Local energies for the transverse-field Ising model on a sawtooth ring of three triangles

The bonds ⟨ij⟩ are 1–2, 1–3, 1–5, 1–6, 2–3, 3–4, 3–5, 4–5, 5–6. With Pauli matrices, H = Σ J ZᵢZⱼ − Σ h Xᵢ. Enclose the lowest eigenvalue E₀ for
  (a) J = 1; h = 2
  (b) J = −1; h = 4

Bounds are rounded outwards (lower ones down, upper ones up). Percentages come from the rounded numbers as printed.

(a) No off-diagonal element is positive, so by Perron–Frobenius some ground state is nonnegative and has every symmetry. Up to the site permutations (1 3 5)(2 4 6) and (1 3)(4 6), and flipping all spins, the amplitudes (with their weights) are ψ₁ on ↑↑↑↑↑↑ (2), ψ₂ on ↓↑↑↑↑↑ (6), ψ₃ on ↑↓↑↑↑↑ (6), ψ₄ on ↓↓↑↑↑↑ (12), ψ₅ on ↓↑↓↑↑↑ (6), ψ₆ on ↓↑↑↓↑↑ (6), ψ₇ on ↑↓↑↓↑↑ (6), ψ₈ on ↓↓↓↑↑↑ (6), ψ₉ on ↓↓↑↓↑↑ (12), ψ₁₀ on ↓↑↓↑↓↑ (2). The weight w counts the configurations that share an amplitude. H is symmetric for the squared norm Σ wψ², and ⟨H⟩ = Σ wψ(Hψ)/Σ wψ². On the amplitudes, H acts as
  (Hψ)₁ = 9ψ₁ − 6ψ₂ − 6ψ₃
  (Hψ)₂ = −2ψ₁ + ψ₂ − 4ψ₄ − 4ψ₅ − 2ψ₆
  (Hψ)₃ = −2ψ₁ + 5ψ₃ − 4ψ₄ − 2ψ₆ − 4ψ₇
  (Hψ)₄ = −2ψ₂ − 2ψ₃ + ψ₄ − 4ψ₈ − 4ψ₉
  (Hψ)₅ = −4ψ₂ − 3ψ₅ − 2ψ₈ − 4ψ₉ − 2ψ₁₀
  (Hψ)₆ = −2ψ₂ − 2ψ₃ − 3ψ₆ − 8ψ₉
  (Hψ)₇ = −4ψ₃ + ψ₇ − 2ψ₈ − 4ψ₉ − 2ψ₁₀
  (Hψ)₈ = −8ψ₄ − 2ψ₅ − 2ψ₇ + ψ₈
  (Hψ)₉ = −4ψ₄ − 2ψ₅ − 4ψ₆ − 2ψ₇ − 3ψ₉
  (Hψ)₁₀ = −6ψ₅ − 6ψ₇ − 3ψ₁₀
The row sums are −3, −11, −7, −11, −15, −15, −11, −11, −15, −15, so E₀ ≥ −15 (Gershgorin).

For any positive ψ, the lowest level is a weighted average of the entry-by-entry ratios Hψ/ψ, as the overlap of ψ with that nonnegative ground state shows. So the least ratio is a lower bound (Barta), while ⟨H⟩ is an upper bound. ψ = (2, 4, 3, 4, 6, 6, 4, 4, 6, 6) gives Hψ = (−24, −52, −33, −50, −78, −80, −52, −48, −78, −78), with ratios of about −12, −13, −11, −12.5, −13, −13.33, −13, −12, −13, −13. The least gives E₀ ≥ −40/3 ≥ −13.3334, and ⟨H⟩ = (−96 − 1248 − 594 − 2400 − 2808 − 2880 − 1248 − 1152 − 5616 − 936)/(8 + 96 + 54 + 192 + 216 + 216 + 96 + 96 + 432 + 72) = −9489/739 ≤ −12.8403.

ψ = (6, 13, 9, 12, 19, 20, 13, 12, 19, 19) gives Hψ = (−78, −163, −107, −156, −247, −256, −161, −148, −249, −249), with ratios of about −13, −12.54, −11.89, −13, −13, −12.8, −12.38, −12.33, −13.11, −13.11. The least gives E₀ ≥ −249/19 ≥ −13.1053, and ⟨H⟩ = (−936 − 12714 − 5778 − 22464 − 28158 − 30720 − 12558 − 10656 − 56772 − 9462)/(72 + 1014 + 486 + 1728 + 2166 + 2400 + 1014 + 864 + 4332 + 722) = −1941/151 ≤ −12.8543.

Hence −13.1053 ≤ E₀ ≤ −12.8543, a gap of 2.5% of the trial energy's depth below the best unsymmetrized configuration (at −3). Numerically (uncertified) E₀ ≈ −12.8617, so the lower bound has 97% of the slack.

(b) Now
  (Hψ)₁ = −9ψ₁ − 12ψ₂ − 12ψ₃
  (Hψ)₂ = −4ψ₁ − ψ₂ − 8ψ₄ − 8ψ₅ − 4ψ₆
  (Hψ)₃ = −4ψ₁ − 5ψ₃ − 8ψ₄ − 4ψ₆ − 8ψ₇
  (Hψ)₄ = −4ψ₂ − 4ψ₃ − ψ₄ − 8ψ₈ − 8ψ₉
  (Hψ)₅ = −8ψ₂ + 3ψ₅ − 4ψ₈ − 8ψ₉ − 4ψ₁₀
  (Hψ)₆ = −4ψ₂ − 4ψ₃ + 3ψ₆ − 16ψ₉
  (Hψ)₇ = −8ψ₃ − ψ₇ − 4ψ₈ − 8ψ₉ − 4ψ₁₀
  (Hψ)₈ = −16ψ₄ − 4ψ₅ − 4ψ₇ − ψ₈
  (Hψ)₉ = −8ψ₄ − 4ψ₅ − 8ψ₆ − 4ψ₇ + 3ψ₉
  (Hψ)₁₀ = −12ψ₅ − 12ψ₇ + 3ψ₁₀
The row sums are −33, −25, −29, −25, −21, −21, −25, −25, −21, −21, so E₀ ≥ −33.

ψ = (5, 3, 4, 3, 2, 2, 3, 3, 2, 2) gives Hψ = (−129, −71, −96, −71, −54, −54, −71, −71, −54, −54), with ratios of about −25.8, −23.67, −24, −23.67, −27, −27, −23.67, −23.67, −27, −27. The least gives E₀ ≥ −27, and ⟨H⟩ = (−1290 − 1278 − 2304 − 2556 − 648 − 648 − 1278 − 1278 − 1296 − 216)/(50 + 54 + 96 + 108 + 24 + 24 + 54 + 54 + 48 + 8) = −123/5 = −24.6.

ψ = (18, 11, 13, 10, 8, 8, 10, 10, 8, 8) gives Hψ = (−450, −259, −329, −250, −200, −200, −250, −242, −192, −192), with ratios of about −25, −23.55, −25.31, −25, −25, −25, −25, −24.2, −24, −24. The least gives E₀ ≥ −329/13 ≥ −25.3077, and ⟨H⟩ = (−16200 − 17094 − 25662 − 30000 − 9600 − 9600 − 15000 − 14520 − 18432 − 3072)/(648 + 726 + 1014 + 1200 + 384 + 384 + 600 + 600 + 768 + 128) ≤ −24.6714.

Hence −25.3077 ≤ E₀ ≤ −24.6714, a gap of 4.1% of the trial energy's depth below the best unsymmetrized configuration (at −9). Numerically E₀ ≈ −24.6859, so the lower bound has 98% of the slack.